Three spinless fermions in a triple well, in one dimension

Three spinless fermions (ħ = m = 1) move in the continuum on the whole line, in the potential v(x) = −5.5 exp(−(x + 2)²) − 5 exp(−x²) − 5 exp(−(x − 2)²). They have the Gaussian repulsion w(r) = 0.5 exp(−4r²). E is the lowest level, and E′ the second level.

Bounds, including those on v and orbital energies, are rounded outwards (lower ones down, upper ones up). Gaps come from the printed numbers.

Cutting the line at ±6 with Neumann conditions can only lower E, and v ≥ −0.001 outside. With one, two or three particles out there, their repulsion dropped and the rest bounded as below, the energy is at least −8.652 − 0.001 = −8.653, −4.506 − 2 × 0.001 = −4.508 or −3 × 0.001 = −0.003. So a lower bound for |x| < 6 holds on the whole line, up to −8.653.

Inside the cuts, orbitals 1 to 5 have energies of at least −4.50523, −4.15009, −3.69631, −2.42977, −1.56406. Dropping w gives E ≥ −4.50523 − 4.15009 − 3.69631 = −12.35163.

A preliminary trial state gives E ≤ −12.33. Bazley's inequality w ≥ P[P(w + c)⁻¹P]⁻¹P − c holds for any projection P and shift c > 0. If P keeps the orbital products with energy under the cutoff −12.33 + 3c, all others stay at or above −12.33, and a finite matrix gives the bound. Projected singly, the pairs in the orbitals (1,2,3), even or odd under exchange, would trade means for harmonic means:
pair | number | ⟨w⟩ | 1/⟨1/(w + 0.5)⟩ − 0.5
(1,2) odd | 1 | 0.0703 − 0.0661 ≈ 0.0042 | 0.0032
(1,3) odd | 1 | 0.055 − 0.049 ≈ 0.006 | 0.005
(2,3) odd | 1 | 0.0801 − 0.0726 ≈ 0.0075 | 0.0057
First order is about −12.35163 + 0.0042 + 0.006 + 0.0075 ≈ −12.334. The cutoff −10.83 keeps two states and gives −12.339. The best trial state's main configurations in the first eight orbitals have these uncertified weights.
orbitals | energy | in that matrix's lowest state | in the best trial state
(1,2,3) | −4.50523 − 4.15009 − 3.69631 = −12.35163 | 1.0000 | 0.9999
all others | – | under 0.0005 | 0.0001

Rayleigh–Ritz with walls at ±6 gives upper bounds, and gaps are relative to w's effect, 0.0172.
c | cutoff | Neumann states | lower | upper | gap | time
0.5 | −10.83 | 2 | −12.3381 | −12.3340 | 24% | 30 ms
1 | −9.33 | 7 | −12.3362 | −12.3341 | 12% | 30 ms
2 | −6.33 | 39 | −12.33516 | −12.33423 | 5.4% | 30 ms
3 | −3.33 | 108 | −12.33479 | −12.33429 | 2.9% | 40 ms
7 | 8.67 | 809 | −12.334448 | −12.334382 | 0.38% | 0.27 s
So −12.334448 ≤ E ≤ −12.334382. Removing particles in turn leaves two particles in [−8.65122, −8.65121], costing 3.683162 to 3.683238, then one particle in [−4.50523, −4.50522], costing 4.14598 to 4.14600.

The same method encloses the other states.
state | bound without w (inside the cuts) | main orbitals and weight | lower | upper | minus E
second level | −11.08509 | (1,2,4), over 99% | −11.04262 | −11.04244 | [1.291762, 1.292008]
third level | −10.63131 | (1,3,4), over 99% | −10.58310 | −10.58290 | [1.751282, 1.751548]

Other repulsions give:
w | E | E′ − E
0.05 exp(−4r²) | [−12.34986, −12.34984] | [1.26912, 1.26916]
0.125 exp(−4r²) | [−12.34724, −12.34722] | [1.27299, 1.27305]
0.25 exp(−4r²) | [−12.34294, −12.34288] | [1.27930, 1.27949]
0.75 exp(−4r²) | [−12.32638, −12.32601] | [1.30326, 1.30454]